Delsarte–Yudin and Cohn–Woo three-point bounds for 11 particles on the sphere S² with the Yukawa repulsion exp(−4r)/r

N = 11 classical particles lie on the unit sphere in ℝ³, and r is the chord between two. The energy E sums exp(−4r)/r over all 55 pairs, and E₀ is its minimum.

Bounds are rounded outwards (lower ones down, upper ones up). The percentages that pairs and triples leave or close come from the printed bounds, and shares of the slack are rounded so that they add up.

Write exp(−4r)/r as f(t), with t = x·y = 1 − r²/2. The zonal polynomials of S² are P₁ = t, P₂ = (3t² − 1)/2, P₃ = (5t³ − 3t)/2, P₄ = (35t⁴ − 30t² + 3)/8, P₅ = (63t⁵ − 70t³ + 15t)/8, … By the addition theorem, each structure factor S_k = 1 + (2/11) Σ_pairs P_k(t) is a sum of squares. For h = Σ c_k P_k,
E = 60.5 c₀ − 5.5 h(1) + Σ_pairs (f − h) + 5.5 Σ_(k≥1) c_k S_k,
so E₀ ≥ 60.5 c₀ − 5.5 h(1) if h ≤ f and c₁, c₂, … ≥ 0.

Where should h touch f? The uniform moments are ⟨t^j⟩ = 0, 1/3, 0, 1/5, 0, … If S₁ to S_m vanished, a particle's 10 partners would have Σ t^j = 11⟨t^j⟩ − 1 = −1, 8/3, −1, 6/5, −1, … up to j = m. Rule m, the Gauss or Radau quadrature for these sums, puts w partners at each root t of a polynomial. As f's derivatives are nonnegative, its Hermite interpolant there is an h ≤ f. Each has c_k ≥ 0, and proves E₀ ≥ 5.5 Σ w f. The last column is the rule's own 1 + Σ w P_(m+1)(t), which no real configuration can make negative. All entries are calculated from the unrounded t and w.
m | polynomial | t (w) | f(t) | lower bound | S_(m+1)
1 | 10t + 1 | −1/10 (10) | 0.001787 | 0.098 | −3.9
2 | (t + 1)(27t − 5) | −1 (2.41), 5/27 (7.59) | 0.0001677, 0.004746 | 0.200 | −3.4
3 | 21t² + 6t − 5 | −0.651 (4.58), 0.366 (5.42) | 0.0003834, 0.009806 | 0.3020 | −1.2
4 | (t + 1)(25t² + 2t − 5) | −1 (0.81), −0.489 (4.39), 0.409 (4.8) | 0.0001677, 0.0005824, 0.01189 | 0.3283 | 0.92
At m = 5, 10t³ + 15t² − 3 has a root outside (−1, 1). Rule 4 has S₆ = 4.7, S₇ = −0.66, S₈ = 0.12, S₉ = 0.40, S₁₀ = 1.5. Imposing S_k ≥ 0 up to k = 18 gives 0.3301.

For an explicit h of degree 4, round the nodes to −1, −0.5, −0.5, 0.4, 0.4 (doubled where h is tangent). Calculated unrounded and shown to 6 decimals, f's divided differences are
order 0: 0.000168, 0.000566, 0.000566, 0.011414, 0.011414
order 1: 0.000796, 0.001495, 0.012053, 0.051188
order 2: 0.001398, 0.011732, 0.043483
order 3: 0.007381, 0.03528
order 4: 0.019928
h = 0.000168 + 0.000796(t + 1) + 0.001398(t + 1)(t + 0.5) + 0.007381(t + 1)(t + 0.5)² + 0.019928(t + 1)(t + 0.5)²(t − 0.4)
= 0.001515 + 0.007137t + 0.025128t² + 0.039265t³ + 0.019928t⁴
= 0.013877 + 0.030697 P₁ + 0.028139 P₂ + 0.015706 P₃ + 0.004555 P₄.
Here f − h = (t + 1)(t + 0.5)²(t − 0.4)² f⁽⁵⁾(ξ)/120 ≥ 0, h(1) = 0.09297 and E₀ ≥ 0.328.

Could real particles follow rule 4? Call its shells A, B, C. The polynomials ℓ_a = Σ ℓ_ak P_k that are 1 on shell a and 0 on the others are 0.1852 + 0.1111 P₁ + 0.9259 P₂, 0.1649 − 1.2879 P₁ − 1.4528 P₂, 0.6499 + 1.1768 P₁ + 0.5269 P₂. Sums of their products would be uniform averages, so a pair in shell c, at t, would carry 11 Σ ℓ_ak ℓ_bk P_k(t)/n_k − ℓ_a(1)δ_bc − ℓ_b(1)δ_ac triangles with the other sides a and b, where n_k = 1, 3, 5 counts harmonics. The table uses the unrounded t and ℓ, and takes each triangle on one of its sides.
ab on c | Gram determinant | count
AA on A | −4 | −0.226
AB on A | −2.217 | 0.477
AC on A | −0.349 | −0.436
BB on A | −0.956 | −1.14
BC on A | −0.006 | 5.052
CC on A | −0.669 | 0.179
BB on B | 0.049 | 1.82
BC on B | 0.55 | 1.781
CC on B | 0.263 | 2.077
CC on C | 0.635 | 1.864
The count is negative for AA on A, AC on A and BB on A. The count is positive, although a negative determinant forbids the triangle, for AB on A, BC on A and CC on A.

For three distinct particles x, y, z let u = x·y, v = x·z, p = y·z − uv and q = (1 − u²)(1 − v²). The zonal polynomials of the azimuths about x become Q₀ = 1, Q₁ = p, Q₂ = 2p² − q, Q₃ = 4p³ − 3pq, Q₄ = 8p⁴ − 8p²q + q², Q₅ = 16p⁵ − 20p³q + 5pq², … Averaged over triples, M_k[i, j] = 9⟨u^i v^j Q_k⟩ + ⟨u^(i+j) (1 − u²)^k⟩ is positive semidefinite, by the same addition theorem, and the Gram determinant requires q ≥ p². A semidefinite program adds this up to total degree D, and interval arithmetic verifies its bound.
D | moments | nearest shells t (w) with w > 0.06, uncertified | lower bound | seconds
8 | 40 | …, −0.8 (0.2), −0.67 (0.8), −0.43 (3.6), 0.23 (0.2), 0.42 (4.5) | 0.3322 | 0.2
10 | 66 | …, −0.69 (0.6), −0.46 (3.6), −0.02 (0.4), 0.4 (3.4), 0.47 (1.1) | 0.3369 | 0.4
12 | 101 | …, −0.53 (1.8), −0.4 (2.1), 0.13 (0.5), 0.42 (4), 0.52 (0.3) | 0.3389 | 1.1
14 | 146 | …, −0.72 (0.6), −0.45 (3.6), −0.06 (0.3), 0.25 (0.6), 0.44 (4) | 0.33980 | 3.6
16 | 203 | …, −0.49 (2.6), −0.37 (1.2), 0.12 (0.5), 0.36 (1.1), 0.45 (3.3) | 0.34036 | 19

The best of 1000 numerical descents has, numerically, the point group C2v and 5 kinds of site (4 + 2 + 2 + 2 + 1), with t from −0.999 to 0.508. Its verified energy gives 0.34036 ≤ E₀ ≤ 0.34963. Pairs alone leave 5.6% of the upper bound. Triples close 10.8% of that at D = 8, 34.8% at D = 10, 45.1% at D = 12, 49.7% at D = 14 and 52.5% at D = 16, leaving 2.7%.

At D = 10 the gain over pairs (uncertified) falls to 93% without M₀, 5% without M₁, 37% without M₂, 30% without M₃ and 84% without M₄. It stays above 95% without any one of q ≥ p² and M₅. At D = 16, S₁ to S₈ are 0.0018, 0.011, 0.0013, 0.11, 1.1, 3.8, 0.17, 0.18 in the relaxed optimum and 0.0011, 0.010, 0.024, 0.13, 1.2, 3.4, 0.26, 0.23 in the trial. On the trial, the certificate's slack comes from M₃ (29%), M₂ (20%), M₄ (19%), penalized triangles (13%), M₀ (11%), M₁ (8%) and smaller terms (under 1%). No pair's slack can exceed the gap, so interval bounds on it show that a ground state has every r ≥ 0.53.